Bazley's bounds for two electrons on a 3-sphere

Two electrons on the surface of a 3-sphere in ℝ⁴ have H = −½(∇₁² + ∇₂²) + V, with V = 2/r along the chord r, for unit radius. For a radius of 2 bohr the energy is E/4 hartree. E is the third level of symmetry ¹Fᵉ, whose states are functions of r times (ζ₁z₂ − ζ₂z₁)(ζ₁² − ζ₂²), with ζ = x + iy.

Bounds are rounded outwards (lower ones down, upper ones up). Gaps and other percentages come from the printed numbers.

Write the state as f(r) times the free state with orbital momenta 1 and 3. On f, H = 9 + K + V, and means ⟨…⟩ have the weight r⁶(4 − r²)^(5/2) on [0, 2]. Here Krᵏ = ¼k(k + 12) rᵏ − k(k + 5) rᵏ⁻², so Kr² = −14 + 7r² and Kr⁴ = −36r² + 16r⁴. ⟨Krᵏ⟩ = 0 and ⟨r⟩ = μ = (65536/15015)/π ≈ 1.389328 give ⟨r²⟩ = 2, ⟨r³⟩ = (32/15)μ, ⟨r⁴⟩ = 9/2, ⟨r⁵⟩ = (256/51)μ, ⟨r⁶⟩ = 11, ⟨r⁷⟩ = (4096/323)μ, ⟨r⁸⟩ = 143/5 and ⟨r⁹⟩ = (32768/969)μ.

K has eigenfunctions f₀ = 1, f₁ = 1 − (1/2)r² and f₂ = 1 − (8/7)r² + (2/7)r⁴, at 0, 7 and 16, and ⟨f₁²⟩ = ⟨1 − r² + (1/4)r⁴⟩ = 1 − 2 + 9/8 = 1/8 and ⟨f₂²⟩ = ⟨1 − (16/7)r² + (92/49)r⁴ − (32/49)r⁶ + (4/49)r⁸⟩ = 1 − 32/7 + 414/49 − 352/49 + 572/245 = 1/35. If P projects on the first n, Schwarz's inequality gives Bazley's V ≥ P(PV⁻¹P)⁻¹P. K plus this smaller operator is an n × n matrix with all other levels untouched, so its levels are lower bounds. V⁻¹ = r/2 needs
⟨f₀|r|f₀⟩ = ⟨r⟩ = μ
⟨f₀|r|f₁⟩ = ⟨r − (1/2)r³⟩ = μ − (16/15)μ = −(1/15)μ
⟨f₁|r|f₁⟩ = ⟨r − r³ + (1/4)r⁵⟩ = μ − (32/15)μ + (64/51)μ = (31/255)μ
⟨f₀|r|f₂⟩ = ⟨r − (8/7)r³ + (2/7)r⁵⟩ = μ − (256/105)μ + (512/357)μ = −(1/255)μ
⟨f₁|r|f₂⟩ = ⟨r − (23/14)r³ + (6/7)r⁵ − (1/7)r⁷⟩ = μ − (368/105)μ + (512/119)μ − (4096/2261)μ = −(67/4845)μ
⟨f₂|r|f₂⟩ = ⟨r − (16/7)r³ + (92/49)r⁵ − (32/49)r⁷ + (4/49)r⁹⟩ = μ − (512/105)μ + (23552/2499)μ − (131072/15827)μ + (131072/47481)μ = (6493/237405)μ.
Normalized, V⁻¹ ≈ [[0.6947, −0.1310, −0.01612], [−0.1310, 0.6756, −0.1607], [−0.01612, −0.1607, 0.6650]], which is inverted before rounding.
For n = 3, inverting and adding K gives [[1.502, 0.318, 0.113], [0.318, 8.638, 0.404], [0.113, 0.404, 17.604]], with third eigenvalue 17.623 < 27, so E − 9 ≥ 17.623.

Rayleigh–Ritz in the same functions gives upper bounds. Here are the bounds on E − 9, with gaps relative to V's shift of this level, about 1.79.
n | lower | upper | gap
3 | 17.623 | 17.824 | 11%
4 | 17.746 | 17.791 | 2.5%
8 | 17.7843 | 17.7859 | 0.089%
16 | 17.785769 | 17.785813 | 0.0025%
32 | 17.7858109 | 17.7858120 | 6.1×10⁻⁵%
The last step divides the gap by 0.0025/(6.1×10⁻⁵) ≈ 41 ≈ 2^5.4, and 97% of the rest is the lower bound's, measured from the middle of the final enclosure. Even functions miss the cusp f′(0)/f(0) = 1/3. Inner projections and Rayleigh–Ritz on 8 powers of r, odd ones included (40 ms), give 17.78581196499 ≤ E − 9 ≤ 17.78581196508. Altogether 26.78581196499 ≤ E ≤ 26.78581196508.